Energy bounds for the spin-½ Heisenberg chain with bonds from the substitution A → AB, B → BBAA

An infinite chain has spins Sₙ of length ½ (ħ = 1). A bond of type A adds 0.75 Sₙ·Sₙ₊₁ to H, and one of type B adds Sₙ·Sₙ₊₁. The letters are those of the infinite word that A → AB, B → BBAA generates. Bound the ground-state energy per site, e.

Bounds are rounded outwards (lower ones down, upper ones up). Gaps come from the printed bounds.

The word begins ABBBAABBAABBAAABABBBAABB. The letter counts transform by [[1, 2], [1, 2]], with leading eigenvalue 3, so A and B have frequencies 1/2 and 1/2. Counting longer words in the substituted ones gives theirs likewise. Share each term equally among the windows of three spins that hold it. H is the sum of the windows' operators, so e is at least the mean of their lowest levels.

bonds | frequency | operator | lowest level
AA | 1/4 | 0.375 S₁·S₂ + 0.375 S₂·S₃ | −0.375
AB | 1/4 | 0.375 S₁·S₂ + 0.5 S₂·S₃ | −(7 + 2√13)/32 ≈ −0.4441
BA | 1/4 | 0.5 S₁·S₂ + 0.375 S₂·S₃ | −(7 + 2√13)/32 ≈ −0.4441
BB | 1/4 | 0.5 S₁·S₂ + 0.5 S₂·S₃ | −0.5

So e ≥ −0.4408.

From above, cut the chain into blocks in symmetrized ground states, so that cut bonds average to zero. For example, open blocks have ground energies −0.563 for A, −0.750 for B, −1.212 for AAA, −1.385 for AAB, −1.286 for ABA, −1.448 for ABB, −1.563 for BAB and −1.616 for BBB. Optimized cuts give e ≤ −0.343 for blocks of up to 2 spins, −0.369 for 4, −0.375 for 6, −0.380 for 8, −0.383 for 10, −0.385 for 12 and −0.386 for 14. With up to six, the main blocks are ABBAA (33% of the spins), BABBB (28%) and AABBB (16%). After 6 substitutions A and B become blocks of 486 and 972 spins that tile the chain with the frequencies of A and B. On them, matrix-product states of bond dimension 16 have energies of at most −190.85 and −381.94, so the mean energy over the mean length gives e ≤ −0.3928.

In the optimized lower bounds below, each window may pass to the next any operator on their common spins, which can beat the shares printed above. A gap is the distance to −0.3928, as a fraction of |e| ≈ 0.3928.

spins | words | equal shares | gap | optimized | gap | time
3 | 4 | −0.4408 | 12% | −0.4408 | 12% | 0.08 s
4 | 8 | −0.473 | 20% | −0.440 | 12% | 0.2 s
5 | 12 | −0.425 | 8.2% | −0.411 | 4.6% | 0.6 s
6 | 16 | −0.43801 | 12% | −0.411 | 4.6% | 2 s
7 | 20 | −0.417 | 6.2% | −0.4018 | 2.3% | 4 s

Hence −0.4018 ≤ e ≤ −0.3928. The lower bound comes from the optimized windows of seven spins in this table, by a separate certificate that is not printed.